A sum of squares for a compass model on a graph of six sites and seven bonds

Each site has a spin ½ with Pauli matrices X, Y, Z, and a string is a product of these. Enclose the lowest eigenvalue E₀ of
  (a) H = Z₁Z₂ + X₁X₃ + X₂X₄ + Z₃Z₅ + Y₄Y₅ + Z₄Z₆ + X₅X₆
  (b) H = X₁X₂ + Z₁Z₃ + X₂X₄ + Y₃Y₅ + Z₄Z₅ + 3Y₄Y₆ + 3X₅X₆

Bounds are rounded outwards (lower ones down, upper ones up). Unless stated otherwise, percentages come from the rounded numbers as printed.

(a) Giving each term its own lowest eigenvalue, E₀ ≥ −7. The aim is to write the energy as a constant plus squares A†A, whose means cannot be negative. In A†A, two strings with real coefficients leave a cross term only if they commute, and a relative factor i reverses that. Take
  A₁ = 3 + 4Z₃Z₅ + iY₁Z₂X₃ − 2iZ₃Y₄X₅ + 2iZ₃Y₅X₆
    A₁†A₁ = 34 + 24Z₃Z₅ − 8Y₁Z₂Y₃Z₅ + 16Y₄Y₅ + 16X₅X₆
  A₂ = 7 + 3Y₄Y₅ + 5Z₄Z₆ + 5X₅X₆ − 3iY₁Z₂X₃ + 3iZ₁Y₂X₄
    A₂†A₂ = 126 + 42Y₄Y₅ + 70Z₄Z₆ + 70X₅X₆ + 18Z₁Y₂Z₄Y₅ − 30Z₁Y₂Y₄Z₆ − 18X₁X₂X₃X₄
  A₃ = 12 + 6Z₁Z₂ + 2X₁X₃ + 10X₂X₄ + 3iX₂Z₄Y₅ − 5iX₂Y₄Z₆
    A₃†A₃ = 318 + 144Z₁Z₂ + 48X₁X₃ + 240X₂X₄ − 36Z₁Y₂Z₄Y₅ + 60Z₁Y₂Y₄Z₆ + 40X₁X₂X₃X₄ + 60Y₄Y₅ + 100Z₄Z₆
  A₄ = 2X₁ + 2X₃ − iY₁Z₂ − iY₃Z₅
    A₄†A₄ = 10 + 8X₁X₃ + 4Z₁Z₂ + 4Z₃Z₅ + 2Y₁Z₂Y₃Z₅
Let W = 6A₁†A₁ + 2A₂†A₂ + A₃†A₃ + 24A₄†A₄, and compare it with the energy term by term:
operator | coefficient in W | in 240H
Z₁Z₂ | 144 + 24·4 = 240 | 240
X₁X₃ | 48 + 24·8 = 240 | 240
X₂X₄ | 240 | 240
Z₃Z₅ | 6·24 + 24·4 = 240 | 240
Y₄Y₅ | 6·16 + 2·42 + 60 = 240 | 240
Z₄Z₆ | 2·70 + 100 = 240 | 240
X₅X₆ | 6·16 + 2·70 = 236 | 240
Y₁Z₂Y₃Z₅ | 6·(−8) + 24·2 = 0 | 0
Z₁Y₂Z₄Y₅ | 2·18 − 36 = 0 | 0
Z₁Y₂Y₄Z₆ | 2·(−30) + 60 = 0 | 0
X₁X₂X₃X₄ | 2·(−18) + 40 = 4 | 0
1 | 6·34 + 2·126 + 318 + 24·10 = 1014 | 0
So 240H = W − 1014 + 4X₅X₆ − 4X₁X₂X₃X₄. As ⟨W⟩ ≥ 0 and no string's mean exceeds 1 in size, E₀ ≥ (−1014 − 4 − 4)/240 = −511/120 ≥ −4.2584.

For an upper bound, start from the uniform mixture with X₁X₃ = X₂X₄ = X₅X₆ = −1. With c = cos θ and s = sin θ, U = exp(iθG/2) has U†PU = cP + i·sPG if P anticommutes with G. Apply U in turn for
  G = Z₁Y₂X₄, c₁ = 15/17, s₁ = 8/17
  G = Z₄X₅Y₆, c₂ = 15/17, s₂ = 8/17
  G = Y₄Z₅X₆, c₃ = 15/17, s₃ = −8/17
  G = X₁Y₃Z₅, c₄ = 24/25, s₄ = 7/25
Only products of the fixed strings have nonzero means in the starting state, so ⟨Z₁Z₂⟩ = −s₁c₄ = −192/425, ⟨X₁X₃⟩ = −c₁c₄ = −72/85, ⟨X₂X₄⟩ = −c₁c₂c₃ = −3375/4913, ⟨Z₃Z₅⟩ = −c₁s₄ = −21/85, ⟨Y₄Y₅⟩ = c₂s₃c₄ = −576/1445, ⟨Z₄Z₆⟩ = −s₂ = −8/17, ⟨X₅X₆⟩ = −c₂c₃c₄ = −216/289. This gives ⟨H⟩ = −192/425 − 72/85 − 3375/4913 − 21/85 − 576/1445 − 8/17 − 216/289 ≤ −3.8494.

Hence −4.2584 ≤ E₀ ≤ −3.8494, a gap of 11% of the trial energy's depth below the spectrum's mean (at 0). Numerically (uncertified) E₀ ≈ −4.1876, so the upper bound has 83% of the slack. Of the unrounded lower bound's slack in the ground state, in shares rounded to add up, the squares in turn hold 31%, 30%, 9%, 12%, and the leftover terms 18%.

(b) Term by term, E₀ ≥ −11. Take
  A₁ = 6 + 9X₅X₆ + 5iY₃Z₅X₆ − 2iZ₄Y₅X₆ + 3iX₂Z₄Y₆
    A₁†A₁ = 155 + 108X₅X₆ + 90Y₃Y₅ + 36Z₄Z₅ − 54X₂Z₄X₅Z₆
  A₂ = 3 + 2X₁X₂ + 2Z₁Z₃
    A₂² = 17 + 12X₁X₂ + 12Z₁Z₃
  A₃ = 5 + 2X₂X₄ + 6Y₄Y₆ − 3iY₄X₅Z₆ + iX₄Z₅Y₆
    A₃†A₃ = 75 + 20X₂X₄ + 60Y₄Y₆ + 12X₂Z₄X₅Z₆ + 36X₅X₆ + 12Z₄Z₅
Let W = 2A₁†A₁ + 15A₂² + 9A₃†A₃:
operator | in W | in 180H
X₁X₂ | 15·12 = 180 | 180
Z₁Z₃ | 15·12 = 180 | 180
X₂X₄ | 9·20 = 180 | 180
Y₃Y₅ | 2·90 = 180 | 180
Z₄Z₅ | 2·36 + 9·12 = 180 | 180
Y₄Y₆ | 9·60 = 540 | 540
X₅X₆ | 2·108 + 9·36 = 540 | 540
X₂Z₄X₅Z₆ | 2·(−54) + 9·12 = 0 | 0
1 | 2·155 + 15·17 + 9·75 = 1240 | 0
So 180H = W − 1240. As ⟨W⟩ ≥ 0, E₀ ≥ −62/9 ≥ −6.8889.

For an upper bound, take these blocks side by side (unnormalized, with Z = 1 on ↑):
  |↑↑↑⟩ + 2i|↑↑↓⟩ + |↑↓↑⟩ + 2i|↑↓↓⟩ − 2|↓↑↑⟩ − i|↓↑↓⟩ − 2|↓↓↑⟩ − i|↓↓↓⟩ on sites 1, 2 and 3, with ⟨X₂⟩ = 1, ⟨Y₃⟩ = 4/5, ⟨X₁X₂⟩ = −4/5, ⟨Z₁Z₃⟩ = −3/5
  (2 + 6i)|↑↑↑⟩ + (−2 + 2i)|↑↑↓⟩ + 7|↑↓↑⟩ + (1 − 5i)|↑↓↓⟩ + (−3 − 5i)|↓↑↑⟩ + (4 + 4i)|↓↑↓⟩ + (−4 + i)|↓↓↑⟩ + (5 + 3i)|↓↓↓⟩ on sites 4, 5 and 6, with ⟨X₄⟩ = −37/60, ⟨Y₅⟩ = −13/24, ⟨Y₄Y₆⟩ = −2/3, ⟨Z₄Z₅⟩ = −7/40, ⟨X₅X₆⟩ = −7/10
A term's mean is the product of its parts' means in the blocks. This gives ⟨H⟩ = −4/5 − 3/5 − 37/60 + (4/5)·(−13/24) − 7/40 + 3·(−2/3) + 3·(−7/10) = −6.725.

Hence −6.8889 ≤ E₀ ≤ −6.725, a gap of 2.4% of the trial energy's depth below the spectrum's mean (at 0). Numerically E₀ ≈ −6.7791, so the lower bound has 67% of the slack. The squares hold 46%, 36%, 18%.